Bounds on the lowest ²B₂ and ⁴B₂ levels of three electrons on three charges 5/4 (isosceles triangle with apex angle 120°, R = 1.25 bohr)

Three electrons move in the continuum around fixed point charges: X(1) and X(3) are each a distance R from X(2), at an angle of 120°, where R = 1.25. In atomic units Ĥ = h₁ + h₂ + h₃ + 1/r₁₂ + 1/r₁₃ + 1/r₂₃, with h = −∇²/2 − (5/4)/r_X(1) − (5/4)/r_X(2) − (5/4)/r_X(3). Energies omit the Coulomb energy among the centres, 2·(25/16)/1.25 + (25/16)/2.165 ≈ 3.222. The point group is C2v, with X(1) at (0, 1.08, −0.21), X(2) at (0, 0, 0.42) and X(3) at (0, −1.08, −0.21). In each of the sectors ²B₂ (transforming like y) and ⁴B₂, the levels are E₀ ≤ E₁ ≤ …, with each multiplet counted once. Enclose E₀.

Bounds are rounded outwards (lower ones and ρ down, upper ones up). Percentage gaps come from the printed numbers.

The simplest bound unites the centres. With the hydrogen-like g_A = −∇²/2 − 3.75/r_A, h = (1/3)g_X(1) + (1/3)g_X(2) + (1/3)g_X(3), so dropping the repulsion and filling each g's shells gives at least −15.8203125 for doublets (1s² 2s) and −10.546875 for quartets (1s 2s 2p). The states of h below −0.33 are counted by the eigenvalues above 1 of its Birman–Schwinger kernel. Expanding that in 1518 Sturmians, with a bound on the rest, shows that eigenvalue number 31 is at most 0.967, so there are only 30: 13×a₁ + 7×b₂ + 7×b₁ + 3×a₂. Gaussian orbitals |i⟩ approximate those, and 6×a₁ + 3×b₂ + a₂ + 3×b₁ more allow for correlation. Bounds on their residuals prove h ≥ Σ eᵢ|i⟩⟨i| − 0.33(1 − P), where P projects on all 43. These are the main ones used below, with their radius about the centre of charge, their mean inverse distance from each kind of centre (which shows where they sit) and their e:

orbital | √⟨r²⟩ | ⟨1/r_X(1)⟩ | ⟨1/r_X(2)⟩ | e
1a₁ | 1.09 | 0.92 | 1.36 | −2.8179
1b₂ | 1.55 | 1.03 | 0.74 | −1.9530
2a₁ | 1.79 | 0.67 | 0.87 | −1.4603
1b₁ | 2.00 | 0.55 | 0.63 | −1.2960
3a₁ | 2.6 | 0.48 | 0.61 | −1.1021
4a₁ | 2.7 | 0.53 | 0.45 | −0.9101
2b₂ | 3.0 | 0.43 | 0.42 | −0.8126
1a₂ | 3.0 | 0.41 | 0.40 | −0.7850
3b₂ | 3.6 | 0.40 | 0.36 | −0.7793
5a₁ | 3.3 | 0.35 | 0.37 | −0.7134

Without repulsion a configuration has its bare energy, the sum of its e. Bazley's projection restores part of the repulsion: by Cauchy–Schwarz, 1/r₁₂ is at least the operator that is (Q r₁₂ Q)⁻¹ on a set Q of orbital pairs and 0 elsewhere. One use of it is to split Ĥ into pairs, as half the sum of hᵢ + hⱼ + 2/rᵢⱼ. Each term is then above −3.748 (³B₂) as a triplet and −4.131 (¹A₁) as a singlet. That gives (3/4)(−3.748 − 4.131) ≥ −5.910 for doublets, which have on average 3/2 pairs of each kind, and (3/2)(−3.748) ≥ −5.622 for quartets, whose three pairs are all triplets. With the three projected repulsions kept together, a state with an electron outside P is only known to lie above the other two electrons' bound plus that electron's −0.33. That is a ceiling on the bounds, at −4.824 − 0.33 = −5.154 for doublets and −4.240 − 0.33 = −4.570 for quartets. With all pairs in Q, the sectors with the lowest bounds are:

sector | lowest configuration | bare | configurations | E₀ ≥
²B₂ | (1a₁)² 1b₂ | −2.8179 − 2.8179 − 1.9530 = −7.5888 | 6620 | −5.628
²A₁ | (1a₁)² 2a₁ | −2.8179 − 2.8179 − 1.4603 = −7.0961 | 7184 | −5.269
²B₁ | (1a₁)² 1b₁ | −2.8179 − 2.8179 − 1.2960 = −6.9318 | 6620 | −5.201
²A₂ | (1a₁)² 1a₂ | −2.8179 − 2.8179 − 0.7850 = −6.4208 | 6064 | ceiling
⁴B₂ | 1a₁ 1b₂ 2a₁ | −2.8179 − 1.9530 − 1.4603 = −6.2312 | 3100 | −4.751
⁴A₂ | 1a₁ 1b₂ 1b₁ | −2.8179 − 1.9530 − 1.2960 = −6.0669 | 2948 | −4.655
⁴A₁ | 1a₁ 1b₂ 2b₂ | −2.8179 − 1.9530 − 0.8126 = −5.5835 | 3193 | ceiling
⁴B₁ | 1a₁ 2a₁ 1b₁ | −2.8179 − 1.4603 − 1.2960 = −5.5742 | 3100 | ceiling

The next bare energies in ²B₂ are (1a₁)² 2b₂ at −6.4484, (1a₁)² 3b₂ at −6.4151 and 1a₁ 1b₂ 2a₁ at −6.2312. The next bare energies in ⁴B₂ are 1a₁ 1b₂ 3a₁ at −5.8730, 1a₁ 1b₂ 4a₁ at −5.6810 and 1a₁ 1b₂ 5a₁ at −5.4843. With Q limited to pairs of the lowest orbitals (44 s in all), the ceiling and the first two levels' bounds are:

orbitals | ²B₂ ceiling | E₀ ≥ | E₁ ≥ | ⁴B₂ ceiling | E₀ ≥ | E₁ ≥
2 | −5.236 | −5.772 | −5.745 | −4.615 | −5.745 | −5.387
3 | −5.226 | −5.759 | −5.708 | −4.612 | −5.384 | −5.192
4 | −5.222 | −5.756 | −5.705 | −4.612 | −5.384 | −5.192
6 | −5.205 | −5.728 | −5.688 | −4.599 | −4.982 | −4.949
9 | −5.203 | −5.717 | −5.332 | −4.593 | −4.976 | −4.943
13 | −5.200 | −5.713 | −5.328 | −4.593 | −4.830 | −4.799
30 | −5.193 | −5.700 | ceiling | −4.588 | −4.790 | −4.641
36 | −5.187 | −5.683 | ceiling | −4.585 | −4.779 | −4.635
43 | −5.154 | −5.628 | ceiling | −4.570 | −4.751 | −4.613

For a normalized ψ of K symmetrized correlated Gaussians, λ = ⟨Ĥ⟩ is an upper bound and r = (Ĥ − λ)ψ is the residual. If λ < ρ ≤ E₁, then (Ĥ − E₀)(Ĥ − ρ) ≥ 0, which gives Temple's E₀ ≥ λ − ‖r‖²/(ρ − λ). Even with half its kinetic energy, h is certified to stay above −3.8. So with T the electrons' kinetic energy and any s > 0, Ĥ + c ≥ (T + s)/2 for c = 11.4 + s/2. Dividing the product by Ĥ + c discounts the residual's short wavelengths, and gives the weighted bound E₀ ≥ λ − μ(ρ + c)/(ρ − λ) for a certified μ ≥ 2⟨r|(T + s)⁻¹|r⟩. Both norms are rounded up far enough to cover the rounding of λ.

²B₂ has ρ = −5.154, s = 2 and c = 12.4:

K | λ | ‖r‖² | μ | Temple's bound | weighted bound | seconds
2 | −5.338 | 3.44 | 0.350 | −24.1 | −19.122 | 0.2
4 | −5.484 | 2.94 | 0.158 | −14.40 | −8.954 | 0.5
8 | −5.530 | 2.01 | 0.0716 | −10.88 | −6.910 | 1.0
16 | −5.558 | 1.31 | 0.0299 | −8.81 | −6.095 | 2.6
32 | −5.568 | 0.891 | 0.0104 | −7.73 | −5.751 | 7.0
64 | −5.5722 | 0.482 | 0.00307 | −6.73 | −5.6254 | 24
128 | −5.5733 | 0.264 | 0.000797 | −6.203 | −5.5871 | 93

In the last row ρ − λ = 0.4193, so the weighted bound subtracts 0.000797·7.246/0.4193 ≤ 0.0138.

⁴B₂ has ρ = −4.613, s = 2 and c = 12.4:

K | λ | ‖r‖² | μ | Temple's bound | weighted bound | seconds
2 | −4.483 | 2.41 | 0.198 | no bound | no bound | 0.2
4 | −4.598 | 2.60 | 0.174 | no bound | no bound | 0.5
8 | −4.682 | 1.96 | 0.0820 | −33.1 | −13.937 | 1.1
16 | −4.712 | 1.41 | 0.0385 | −19.0 | −7.741 | 3.2
32 | −4.727 | 0.963 | 0.0145 | −13.18 | −5.718 | 8.3
64 | −4.732 | 0.533 | 0.00421 | −9.22 | −5.008 | 27
128 | −4.7337 | 0.283 | 0.00116 | −7.08 | −4.8086 | 93

In the last row ρ − λ = 0.1207, so the weighted bound subtracts 0.00116·7.787/0.1207 ≤ 0.0749.

Here are the lower bounds together. In brackets is each one's gap to the best upper bound, relative to the ionization energy (the ion's ground energy, from a separate trial function, less this level's upper bound: −4.791 + 5.573 = 0.782 for ²B₂) and the mean electron repulsion (1.348 for ⁴B₂).

method | ²B₂ | ⁴B₂
united centres | −15.821 (1310%) | −10.547 (431%)
bare | −7.5888 (258%) | −6.2312 (111%)
pairs | −5.910 (43%) | −5.622 (66%)
Bazley, 43 orbitals | −5.628 (7.0%) | −4.751 (1.3%)
Temple | −6.203 (81%) | −7.08 (174%)
weighted | −5.5871 (1.8%) | −4.8086 (5.6%)
E₀ ∈ | [−5.5871, −5.5733] | [−4.751, −4.7337]

⁴B₂ − ²B₂ is in [0.8223, 0.8534], and the first row whose bound on ⁴B₂ proves that order is "Bazley, 43 orbitals". Adding at most 3.222 for the centres puts ²B₂ below −2.351, at least 0.007 below separated centres with one 1s electron on a charge 5/4, one 1s electron on another charge 5/4 and one 1s electron on another charge 5/4 (−25/32 − 25/32 − 25/32 = −2.34375), which is not the only way to break up. Adding at least 3.221 for the centres puts ⁴B₂ above −1.530, at least 0.813 above separated centres with one 1s electron on a charge 5/4, one 1s electron on another charge 5/4 and one 1s electron on another charge 5/4. The lowest doublet is ²B₂, as the same methods give ²A₁ ≥ −5.269, ²B₁ ≥ −5.201 and at least −5.154 in every other sector. The lowest quartet is ⁴B₂, as the same methods give ⁴A₂ ≥ −4.655 and at least −4.570 in every other sector. The last trial functions have these means, which are not bounds (Σ runs over the electrons or their pairs, and equivalent centres are averaged):

state | kinetic energy | r₁₂ | Σ1/rᵢⱼ | Σ1/r_X(1) | Σ1/r_X(2)
²B₂ | 3.005 | 2.11 | 1.796 | 2.652 | 2.996
⁴B₂ | 3.114 | 2.63 | 1.348 | 2.382 | 2.593